A one-dimensional cluster A₃BC with contact forces

The real line holds three bosons A of mass 1, one particle B of mass 1 and a fixed centre C. H = Σpᵢ²/2mᵢ + Σgᵢⱼδ(xᵢ − xⱼ) over ten pairs (ħ = 1), where g(AA) = −1, g(AB) = 2, g(AC) = −4 and g(BC) = −2. Is A₃BC stable, and where is the bottom E of its spectrum?

Decimal bounds are rounded outwards (lower ones down, upper ones up). Percentages come from the printed bounds.

A pair of reduced mass μ has the cusp exp(−κ|x|), with κ = −μg: κ(AA) = 1 × 1/2 = 1/2, κ(AB) = −2 × 1/2 = −1, κ(AC) = 4 × 1 = 4 and κ(BC) = 2 × 1 = 2. So A₂ is bound at −½ × 1/2 × 1 = −1/4, AC is bound at −½ × 4 × 4 = −8 and BC is bound at −½ × 2 × 2 = −2.

Share each particle's kinetic energy equally among its attractive pairs (three for A, one for B), which then have reduced masses μ(AA) = 3/2, μ(AC) = 3 and μ(BC) = 1. Dropping the AB repulsion leaves E ≥ −Σμg²/2 = −305/4 = −76.2500.

Barta: E is at least the least Hψ/ψ of any positive ψ. The product ψ of the ten cusps cancels every δ, and decays in each gap at the rate a = Σκ of the pairs spanning it. With vᵢ = −∂ᵢ ln ψ/mᵢ, the ten orderings up to reflection have
ordering | a | v | Hψ/ψ = −Σ½mv²
AAABC | 4, 7, 9, 14 | −4, −3, −2, −5, 0 | −27
AAACB | 4, 7, 9, −1 | −4, −3, −2, 0, −1 | −15
AABAC | 4, 7, 10, 14 | −4, −3, −3, −4, 0 | −25
AABCA | 4, 7, 10, 4 | −4, −3, −3, 0, 4 | −25
AACAB | 4, 7, 5, −1 | −4, −3, 0, 6, −1 | −31
AACBA | 4, 7, 5, 4 | −4, −3, 0, 1, 4 | −21
ABAAC | 4, 5, 10, 14 | −4, −1, −5, −4, 0 | −29
ABACA | 4, 5, 10, 4 | −4, −1, −5, 0, 4 | −29
ACAAB | 4, 10, 5, −1 | −4, 0, 5, 6, −1 | −39
BAAAC | −1, 5, 10, 14 | 1, −6, −5, −4, 0 | −39
The least value, in ACAAB and BAAAC, proves E ≥ −39. The rate between B and A₃C is −1, so ψ is not normalizable and is no trial state.

The v need not be a gradient. Squaring ∂ᵢ + mᵢvᵢ proves E ≥ −max Σ½mv² whenever the separation speeds of two neighbours, before and after their exchange, add up to at least −2g: 2 for AA, −4 for AB, 8 for AC and 4 for BC. The centre C keeps v = 0. The optimum rounds to this, with v reversed and negated in mirror images.
ordering | v | Σ½mv²
AAABC | −4.52, −2.59, −0.97, −4.35, 0 | 23.50095
AAACB | −5.46, −4.46, −3.46, 0, 0 | 30.8374
AABAC | −4.71, −2.58, −2.69, −2.74, 0 | 21.7921
AABCA | −3.55, −1.87, −2.22, 0, 5.66 | 26.5317
AACAB | −5, −4, 0, 4.54, 0 | 30.8058
AACBA | −5.14, −3.79, 0, 2.12, 3.22 | 27.82325
ABAAC | −3.99, −1.42, −4.53, −3.12, 0 | 24.0959
ABACA | −2.82, −1.23, −4.41, 0, 5.17 | 27.82115
ACAAB | −4.54, 0, 4, 5, 0 | 30.8058
BAAAC | 0, −5.46, −4.46, −3.46, 0 | 30.8374
In ACAAB, for instance, AC has 4.54 + 3.46 = 8 with CAAAB, CA has 4 + 4 = 8 with AACAB, AA has 2 × 1 = 2 and AB has −5 + 1.59 = −3.41 with ACABA. Hence E ≥ −30.8374.

For an upper bound, let the rate in a gap depend freely on the two groups that it separates: a = 4.9 for A–A₂BC, 0.01 for B–A₃C, 12.5 for C–A₃B, 9 for A₂–ABC, 4.9 for AB–A₂C, 9 for AC–A₂B and 12.5 for BC–A₃.
ordering | probability | v | Σ½mv² | contacts Σga
AAABC | 0.0001 | −4.9, −4.1, −3.5, 0, 0 | 26.54 | −4.9 − 9 + 25 − 25 = −13.9
AAACB | 0.1405 | −4.9, −4.1, −3.5, 0, 0.01 | 26.54 | −4.9 − 9 − 50 − 0.02 = −63.92
AABAC | 0.0002 | −4.9, −4.1, 0, −3.5, 0 | 26.54 | −4.9 + 18 + 18 − 50 = −18.9
AABCA | 0.0004 | −4.9, −4.1, 0, 0, 4.9 | 32.42 | −4.9 + 18 − 18 − 19.6 = −24.5
AACAB | 0.3583 | −4.9, −4.1, 0, 4.89, 0.01 | 32.37 | −4.9 − 36 − 19.6 + 0.02 = −60.48
AACBA | 0.0007 | −4.9, −4.1, 0, 0, 4.9 | 32.42 | −4.9 − 36 − 9.8 + 9.8 = −40.9
ABAAC | 0.0003 | −4.9, 0, −4.1, −3.5, 0 | 26.54 | 9.8 + 9.8 − 9 − 50 = −39.4
ABACA | 0.0007 | −4.9, 0, −4.1, 0, 4.9 | 32.42 | 9.8 + 9.8 − 36 − 19.6 = −36
ACAAB | 0.3583 | −4.9, 0, 4.1, 4.89, 0.01 | 32.37 | −19.6 − 36 − 4.9 + 0.02 = −60.48
BAAAC | 0.1405 | −0.01, −4.89, −4.1, −3.5, 0 | 26.49 | 0.02 − 4.9 − 9 − 50 = −63.88
The unrounded entries give E ≤ −30.6584, and sums of 3, 8 and 24 such functions, with identical particles told apart and then symmetrized, give −30.6845, −30.7071 and −30.7438 (3.0 s).

Against E ≤ −30.7438, relative gaps are 148% for shared kinetic energy, 27% for Barta and 0.23% for the unrounded v, whose bound is −30.8139 (70 ms). Dropping the AB repulsion lowers that to −32.809.

The same bound on the fragments gives thresholds of at least −30.8139 for B + A₃C, at least −18.1878 for A + A₂BC, at least −18.1878 for AB + A₂C, at least −8.5164 for A₂ + ABC, at least −8.2501 for AC + A₂B, −3 for BC + A₃ and at least −1.0001 for C + A₃B. The upper bound is not below the value for B + A₃C, so stability is left open.